How strongly can an electron–hole liquid bind?

Electrons of charge −1 and mass 1 neutralize holes of charge 1 and mass 50, in three dimensions, with Coulomb forces, in Hartree units. Both are fermions, whose numbers of flavours (spins and valleys, electrons first) are (1, 2), (2, 8), (6, 1), (6, 4) or (12, 8). We bound e, the least energy per hole over all numbers of particles.

The ratios of lower to upper bounds come from the printed numbers, and are rounded up.

Freeze one species, and let the other, with ν flavours and density ρ, move among them. By the Lieb–Thirring inequality its kinetic energy is at least K∫ρ^(5/3), with K = 0.3(6π²/(1.456ν))^(2/3)/m, where the geometric mean mass m is 1 for electrons and 50 for holes. Each step is rounded to the safe side.

Baxter's inequality bounds the whole Coulomb energy by −pΣ1/Dᵢ, Dᵢ being a moving particle's distance to the nearest frozen one, and p = 3. Add and subtract μ for each moving particle. Minimizing over ρ, the well (p/r − μ)₊ around each frozen particle costs at most w/√μ, with w = (π²/2)(0.6/K)^(3/2)p³. So e ≥ −μ − w/√μ.

Flavours | (1, 2) | (2, 8) | (6, 1) | (6, 4) | (12, 8)
electrons move: K | 3.547 | 2.235 | 1.074 | 1.074 | 0.6769
w | 9.270 | 18.54 | 55.64 | 55.64 | 111.2
best μ | 2.78 | 4.41 | 9.18 | 9.18 | 14.6
e ≥ | −8.34 | −13.3 | −27.6 | −27.6 | −43.8
holes move: K | 0.04470 | 0.01773 | 0.07095 | 0.02816 | 0.01773
w | 6553 | 26230 | 3277 | 13105 | 26230
best μ | 221 | 556 | 139 | 350 | 556
e ≥ | −662 | −1669 | −417 | −1051 | −1669

Thomas–Fermi theory keeps the screening. By Teller's theorem its molecules lie above their separate atoms. For an atom of charge z, any screened potential zχ(br)/r with χ(0) = 1 gives E ≥ −1.6π(0.6/K)^(3/2)z^(5/2)I/√b − z²bJ/2, with I = ∫χ^(5/2)dy/√y and J = ∫χ′²dy. The best b turns that into −cz^(7/3)/K.

χ(y) | I, a Beta function | J | c ≤
(1 − y)⁴, cut at 1 | B(1/2, 11) = 0.5405 | 16/7 | 2.309
(1 − y)⁶, cut at 1 | B(1/2, 16) = 0.4466 | 36/11 | 2.291
(1 + y)^(−11/2) | B(1/2, 53/4) = 0.4915 | 121/48 | 2.239
(1 + y)^(−6) | B(1/2, 29/2) = 0.4695 | 36/13 | 2.241

By the Lieb–Oxford inequality, exchange and correlation gain at most 1.64∫ρ^(4/3). A share x of the kinetic energy caps that at 1.64²/(4xK) for each moving particle. So e ≥ −a/(1 − x) − s/x, which at best is −(√a + √s)², with the atoms' a = 2.239/K and s = 0.6724/K. Finally, split H = (T₁ + θV) + (T₂ + (1 − θ)V) to use both kinetic energies. Bounds −A and −B go with the coupling's square, so e ≥ −θ²A − (1 − θ)²B, or −AB/(A + B) at best.

Flavours | (1, 2) | (2, 8) | (6, 1) | (6, 4) | (12, 8)
electrons move: a | 0.6313 | 1.002 | 2.085 | 2.085 | 3.308
s | 0.1896 | 0.3009 | 0.6261 | 0.6261 | 0.9934
e ≥ | −1.52 | −2.41 | −5.00 | −5.00 | −7.93
holes move: a | 50.09 | 126.3 | 31.56 | 79.51 | 126.3
s | 15.05 | 37.93 | 9.478 | 23.88 | 37.93
e ≥ | −121 | −303 | −75.7 | −191 | −303
electrons' θ, by Teller | 0.99 | 0.992 | 0.94 | 0.97 | 0.97
e ≥, both, by Baxter | −8.24 | −13.2 | −25.9 | −26.9 | −42.7
e ≥, both, by Teller | −1.51 | −2.40 | −4.70 | −4.88 | −7.73

From above, distant excitons with a spherical 1s orbital and the direction-averaged reduced mass 50/51 give e ≤ −0.4901. Fermi seas at hole density n give tn^(2/3) − un^(1/3), or −u²/(4t) at best.

Flavours | (1, 2) | (2, 8) | (6, 1) | (6, 4) | (12, 8)
t, kinetic | 4.616 | 2.895 | 1.472 | 1.417 | 0.8924
u, exchange | 1.669 | 1.203 | 1.442 | 1.098 | 0.8717
e ≤, seas | −0.150 | −0.124 | −0.353 | −0.212 | −0.212
best lower/best upper | 3.09 | 4.90 | 9.59 | 9.96 | 15.8

So the matter is stable, and its binding is known to within a factor that runs from 3.09 to 15.8.